Temple's bound for H₁₂¹¹⁺ as a hexagonal prism

Nuclei 1–6 (charge 1) are at height z = 0.75, 1.5 from the z axis, at azimuths 0°, 60°, …, 300°; nuclei 7–12 (charge 1) are at height z = −0.75, 1.5 from the z axis, at azimuths 0°, 60°, …, 300°. They are held fixed. An electron in ℝ³, at distances r₁, …, r₁₂ from them, has H = −½Δ − 1/r₁ − … − 1/r₁₂ in atomic units. We enclose its ground energy E from a trial function's mean ⟨H⟩ and variance σ².

Bounds are rounded outwards (lower ones down, upper ones up), and gaps come from the printed numbers. Each basis's ⟨H⟩ and Eckart's numerator are rounded up, and ρ and Eckart's denominator down.

The point group D₆h makes all 12 sites equivalent. The distances, which the sums use unrounded, are
site | to 1–12 | others' charge/distance, summed | ⟨H⟩ in its 1s orbital
1 | 1.5 (×3), 2.12 (×2), 2.60 (×2), 3 (×3), 3.35 | 5.01 | −5.19

The ground state has no node, so the group leaves it unchanged, and all trial functions below are invariant too. If ρ is at most the next level of that symmetry, then ⟨(H−E)(H−ρ)⟩ ≥ 0, so E ≥ ⟨H⟩ − σ²/(ρ − ⟨H⟩) once ⟨H⟩ < ρ. Birman–Schwinger with N Sturmian shells on each of the 12 sites and a bounded tail certifies these floors under the first three such levels:
N | lowest | second | third | time
2 | −11.0 | −9.04 | −8.83 | 30 ms
4 | −6.70 | −5.07 | −4.55 | 30 ms
6 | −6.45 | −4.57 | −4.11 | 40 ms
8 | −6.43 | −4.54 | −4.08 | 70 ms
12 | −6.42 | −4.53 | −4.08 | 0.4 s
19 | −6.418 | −4.525 | −4.077 | 10 s
So take ρ = −4.53.

As a first trial function u, add up
10e^(−0.6rᵢ²) + 8e^(−4rᵢ²) for i = 1–12.
With T = −½Δ and V = T − H, normalized u has ⟨T⟩ = 0.48, ⟨V⟩ = 6.59, ‖Tu‖² = 0.996, 2⟨Tu,Vu⟩ = 8.163 and ⟨V²⟩ = 45.467. So ⟨H⟩ is in [−6.11, −6.10] and σ² = ‖Hu‖² − ⟨H⟩² ≈ 0.996 − 8.163 + 45.467 − 37.293, from unrounded integrals, is at most 1.01, which gives E ≥ −6.11 − 1.01/1.57 ≥ −6.76.

Now give each site Gaussians with exponents 0.03×2.5ʲ, j = 0–31 for s, 1–10 for p, 1–6 for d and 2–4 for f, and keep their combinations of that symmetry; the interval integrals take 39 s. Temple uses the Ritz vector, and Lehmann's bound is Temple's maximized over the basis, which grows in j or in angular momentum, whichever gives the smaller σ². The split is the percentage of σ² within 0.1 of a site, from 0.1 to 1, and beyond 1 (uncertified).
basis | size | ⟨H⟩ | σ² ≤ | split | Temple | Lehmann | its gap/(−E)
s, j≤3 | 4 | −6.103 | 1.35 | 20/47/33 | −6.97 | −6.90 | 12%
sp, j≤3 | 10 | −6.355 | 0.638 | 34/50/16 | −6.71 | −6.67 | 4.9%
sp, j≤6 | 19 | −6.395 | 0.371 | 65/19/16 | −6.60 | −6.58 | 2.9%
sp, j≤10 | 31 | −6.3973 | 0.150 | 38/22/40 | −6.478 | −6.459 | 0.96%
spd, j≤10 | 49 | −6.4165 | 0.0550 | 94/2/4 | −6.446 | −6.437 | 0.32%
spd, j≤15 | 54 | −6.41657 | 0.00835 | 64/11/25 | −6.4210 | −6.4207 | 0.064%
spd, j≤20 | 59 | −6.41657 | 0.00368 | 18/25/57 | −6.4186 | −6.4178 | 0.019%
spdf, j≤20 | 71 | −6.416907 | 0.000729 | 79/13/8 | −6.41730 | −6.41726 | 0.0055%
spdf, j≤25 | 76 | −6.4169075 | 0.000231 | 35/41/24 | −6.417030 | −6.416997 | 0.0014%
spdf, j≤31 | 82 | −6.4169075 | 0.000183 | 18/51/31 | −6.417005 | −6.416970 | 0.00097%
In the last row Temple's bound is 0.000183/1.89 ≈ 9.7×10⁻⁵ under ⟨H⟩, and beats the Sturmian floor −6.418.

Raising the top exponent from 286 to 27940 divides σ² by 6.6 and lifts Temple's bound by 0.025, while the unrounded ⟨H⟩ moves by 7×10⁻⁶. In the row spd, j≤20, Lehmann's vector cuts Temple's error, measured from −6.4169075, 1.9-fold although only 98% of it is the wanted state; 2% is the last row's second Ritz state, at −4.52.

Leaving out some of the 82 functions moves the two unrounded bounds as follows:
left out | ⟨H⟩ rises by | Lehmann falls by
j>10 | 7.0×10⁻⁶ | 0.0088
exponents up to 0.075 | 2.8×10⁻⁶ | 9.9×10⁻⁶
p | 0.0033 | 0.014
d | 0.0036 | 0.0031
f | 0.00034 | 0.00041

The second level's floor from N = 2, −9.04, is under E itself and can't serve as ρ. With ρ = −5.07 from N = 4, Temple's last gap would be 0.00014 in place of 9.7×10⁻⁵. Ignoring symmetry, ρ couldn't exceed the first excited level, about −5.767 (uncertified), which would widen the gap at least 2.9-fold. Lehmann's method with two levels under ρ = −4.08 gives E ≥ −6.416953. Its floor for the second level of this symmetry is no better than the Sturmian one, which, with the second Ritz value, puts that level in [−4.5250, −4.5233], which is [1.8919, 1.8937] above E. By Eckart's inequality, at most (⟨H⟩ − E)/(ρ − E) ≤ 4.6×10⁻⁵/1.88 ≤ 2.5×10⁻⁵ of the last Ritz vector's squared norm lies outside the true state. Altogether −6.416953 ≤ E ≤ −6.4169075.